Consistent marginals for the spin-1 Kitaev–Heisenberg bond-alternating chain with a field along x

Each cell n ∈ ℤ has spins aₙ and bₙ of length 1 (ħ = 1), and

H = Σₙ [aₙ·bₙ − 2 (aˣₙbˣₙ + bᶻₙaᶻₙ₊₁) + 2 bₙ·aₙ₊₁ − 1.5 (aˣₙ + bˣₙ)].

Bound the ground-state energy per cell, e, by requiring a cluster's density matrix to look translation invariant.

Gaps and percentages come from the printed, rounded numbers, unless stated otherwise.

On the consecutive sites a₁, b₁, a₂, b₂, a₃ (written a₁…a₃), sharing each term equally among its copies gives

K = (1/2) (a₁·b₁ + a₂·b₂) − aˣ₁bˣ₁ − aˣ₂bˣ₂ + b₁·a₂ + b₂·a₃ − bᶻ₁aᶻ₂ − bᶻ₂aᶻ₃ − (1/2) (aˣ₁ + aˣ₂ + aˣ₃) − (3/4) (bˣ₁ + bˣ₂),

whose translates add up to H. The lowest of the 243 levels of K is −4.09231. So e ≥ −4.0924 (bounds are verified and rounded outwards). Averaged over translations, the true state has the same reduced density matrix (marginal) on a₁b₁a₂ and a₂b₂a₃, and minimizing ⟨K⟩ under that condition raises the bound to −3.7222. To see what matters, each row below requires one more operator to have the same mean on all its copies in the cluster. Each was picked for its gain and simplicity, from up to 13 tried at that step.

operator | copies' means in the previous optimal density matrix | e ≥ | part of the full gain so far | lost if only this row is dropped (from unrounded values)
aˣₙ | 0.93, −0.36, 0.12 | −3.7461 | 94% | 62%
aʸₙbʸₙ | −0.859, −0.789 | −3.7344 | 97% | 2%
bₙ·aₙ₊₁ | −1.13, −1.23 | −3.7319 | 97% | 0.3%
aˣₙbˣₙ | 0.182, 0.126 | −3.7310 | 98% | 0.8%
aₙ·bₙ | −0.693, −0.668 | −3.7284 | 98% | 0.7%

The multipliers of these conditions add terms that cancel between translates. Rounded, they give the certificate

K′ = 0.3 a₁·b₁ + 0.7 a₂·b₂ − 0.6 aˣ₁bˣ₁ − 1.4 aˣ₂bˣ₂ + 1.05 b₁·a₂ + 0.95 b₂·a₃ − bᶻ₁aᶻ₂ − bᶻ₂aᶻ₃ + 0.05 aˣ₁ − 0.85 aˣ₂ − 0.7 aˣ₃ − 0.75 bˣ₁ − 0.75 bˣ₂ − 0.2 aʸ₁bʸ₁ + 0.2 aʸ₂bʸ₂.

The lowest of the 243 levels of K′ is −3.740305. So e ≥ −3.7404. The last row's −3.7284 uses the multipliers before rounding, and the full −3.7222 uses all the conditions, in separate certificates.

Matrix-product states of bond dimension χ give e ≤ −3.562 (χ = 2), −3.709 (χ = 4), −3.7176 (χ = 8) and −3.7177 (χ = 16 to 32). The best product state found has −3.5625, so the correlation energy is about 0.1552. The table's three lower bounds impose no condition, equal means for the terms of H, and equal marginals. The gap from the third to −3.7177 is given relative to the correlation energy.

best cluster tried of each length | states | no condition | terms of H | marginals | gap | time
a₁b₁a₂ | 27 | −4.843 | −3.795 | −3.763 | 29% | 0.3 s
b₁…a₃ | 81 | −3.741 | −3.741 | −3.7403 | 15% | 0.05 s
a₁…a₃ | 243 | −4.0924 | −3.735 | −3.7222 | 2.9% | 1 s

Hence −3.7222 ≤ e ≤ −3.7177. The lower bound comes from the marginals on a₁…a₃, by a separate certificate that is not printed. On a₁…a₃, operators outside H close 74% of the gap left at −3.735.

uncertified mean | optimum on 5 spins | trial state
aₙ·bₙ | −0.668 | −0.685
aˣₙbˣₙ | 0.138 | 0.127
bₙ·aₙ₊₁ | −1.164 | −1.154
bᶻₙaᶻₙ₊₁ | −0.204 | −0.200
aˣₙ | 0.286 | 0.290
bˣₙ | 0.285 | 0.290
aʸₙbʸₙ | −0.808 | −0.815

The optimum has entropy 1.22 bits on a₁…a₃ but 1.38 on a₁b₁a₂, a drop that no translation-invariant state can have.

With coefficient g on O = aˣₙ + bˣₙ, equal marginals within a₁…a₃ and freshly optimized trial states with χ ≤ 16 give:

g | e ≥ | e ≤ | product state | gap | ⟨O⟩ at the optimum | in the trial state
−0.375 | −3.421 | −3.363 | −3.035 | 18% | 0.053 | 0.089
−0.75 | −3.457 | −3.421 | −3.141 | 13% | 0.153 | 0.225
−1.5 | −3.7222 | −3.7177 | −3.5625 | 2.9% | 0.572 | 0.580
−2.25 | −4.3087 | −4.3074 | −4.2656 | 3.1% | 1.004 | 1.003
−3 | −5.2666 | −5.2563 | −5.2500 | 163% | 1.651 | 1.581